Energy bounds for the spin-½ XX–Heisenberg chain with Fibonacci bonds

An infinite chain has spins Sₙ of length ½ (ħ = 1). A bond of type A adds SˣₙSˣₙ₊₁ + SʸₙSʸₙ₊₁ to H, and one of type B adds 0.25 Sₙ·Sₙ₊₁. The letters are those of the infinite word that A → AB, B → A generates. Bound the ground-state energy per site, e.

Bounds are rounded outwards (lower ones down, upper ones up). Gaps come from the printed bounds.

The word begins ABAABABAABAABABAABABAABA. The letter counts transform by [[1, 1], [1, 0]], with leading eigenvalue (1 + √5)/2, so A and B have frequencies (−1 + √5)/2 and (3 − √5)/2. Counting longer words in the substituted ones gives theirs likewise. Share each term equally among the windows of three spins that hold it. H is the sum of the windows' operators, so e is at least the mean of their lowest levels.

bonds | frequency | operator | lowest level
AA | −2 + √5 | 0.5 (Sˣ₁Sˣ₂ + Sʸ₁Sʸ₂) + 0.5 (Sˣ₂Sˣ₃ + Sʸ₂Sʸ₃) | −√2/4 ≈ −0.3536
AB | (3 − √5)/2 | 0.5 (Sˣ₁Sˣ₂ + Sʸ₁Sʸ₂) + 0.125 S₂·S₃ | −0.2616
BA | (3 − √5)/2 | 0.125 S₁·S₂ + 0.5 (Sˣ₂Sˣ₃ + Sʸ₂Sʸ₃) | −0.2616

So e ≥ −0.2834.

On four spins equal shares give −0.2903. Shares may depend on the word, if they still add up along the chain. These optimized and rounded ones do better:

bonds | frequency | operator | lowest level
AAB | −2 + √5 | 0.4 (Sˣ₁Sˣ₂ + Sʸ₁Sʸ₂) + 0.6 (Sˣ₂Sˣ₃ + Sʸ₂Sʸ₃) + 0.15 S₃·S₄ | −0.4262
ABA | (3 − √5)/2 | 0 | 0
BAA | −2 + √5 | 0.1 S₁·S₂ + 0.6 (Sˣ₂Sˣ₃ + Sʸ₂Sʸ₃) + 0.4 (Sˣ₃Sˣ₄ + Sʸ₃Sʸ₄) | −0.4018
BAB | (7 − 3√5)/2 | 0.1 S₁·S₂ + Sˣ₂Sˣ₃ + Sʸ₂Sʸ₃ + 0.15 S₃·S₄ | −0.5232

So e ≥ −0.2718.

On five spins equal shares give −0.2726. These optimized and rounded ones do better:

bonds | frequency | operator | lowest level
AABA | −2 + √5 | 0.28 (Sˣ₁Sˣ₂ + Sʸ₁Sʸ₂) + 0.38 (Sˣ₂Sˣ₃ + Sʸ₂Sʸ₃) + 0.1 S₃·S₄ + 0.08 (Sˣ₄Sˣ₅ + Sʸ₄Sʸ₅) | −0.2966
ABAA | −2 + √5 | 0.08 (Sˣ₁Sˣ₂ + Sʸ₁Sʸ₂) + 0.08 S₂·S₃ + 0.38 (Sˣ₃Sˣ₄ + Sʸ₃Sʸ₄) + 0.28 (Sˣ₄Sˣ₅ + Sʸ₄Sʸ₅) | −0.2892
ABAB | (7 − 3√5)/2 | 0.08 (Sˣ₁Sˣ₂ + Sʸ₁Sʸ₂) + 0.06 S₂·S₃ + 0.42 (Sˣ₃Sˣ₄ + Sʸ₃Sʸ₄) + 0.05 S₄·S₅ | −0.2547
BAAB | −2 + √5 | 0.04 S₁·S₂ + 0.26 (Sˣ₂Sˣ₃ + Sʸ₂Sʸ₃) + 0.26 (Sˣ₃Sˣ₄ + Sʸ₃Sʸ₄) + 0.03 S₄·S₅ | −0.2087
BABA | (7 − 3√5)/2 | 0.06 S₁·S₂ + 0.42 (Sˣ₂Sˣ₃ + Sʸ₂Sʸ₃) + 0.08 S₃·S₄ + 0.08 (Sˣ₄Sˣ₅ + Sʸ₄Sʸ₅) | −0.2582

So e ≥ −0.2624.

From above, cut the chain into blocks in symmetrized ground states, so that cut bonds average to zero. For example, open blocks have ground energies −0.500 for A, −0.188 for B, −0.841 for AAB, −1.011 for ABA and −0.601 for BAB. Optimized cuts give e ≤ −0.207 for blocks of up to 2 spins, −0.239 for 4, −0.2491 for 6, −0.2505 for 8, −0.2505 for 10, −0.2511 for 12 and −0.2515 for 14. With up to six, the main blocks are AABAA (54% of the spins), ABAA (28%) and A (18%). After 15 substitutions A and B become blocks of 1597 and 987 spins that tile the chain with the frequencies of A and B. On them, matrix-product states of bond dimension 16 have energies of at most −403.93 and −249.41, so the mean energy over the mean length gives e ≤ −0.2528.

In the optimized lower bounds below, each window may pass to the next any operator on their common spins, which can beat the shares printed above. A gap is the distance to −0.2528, as a fraction of |e| ≈ 0.2528.

spins | words | equal shares | gap | optimized | gap | time
3 | 3 | −0.2834 | 12% | −0.2834 | 12% | 0.09 s
4 | 4 | −0.2903 | 15% | −0.2717 | 7.5% | 0.2 s
5 | 5 | −0.2726 | 7.8% | −0.2620 | 3.6% | 0.4 s
6 | 6 | −0.275 | 8.8% | −0.2570 | 1.7% | 1 s
7 | 7 | −0.268 | 6.0% | −0.2559 | 1.2% | 9 s

Hence −0.2559 ≤ e ≤ −0.2528. The lower bound comes from the optimized windows of seven spins in this table, by a separate certificate that is not printed.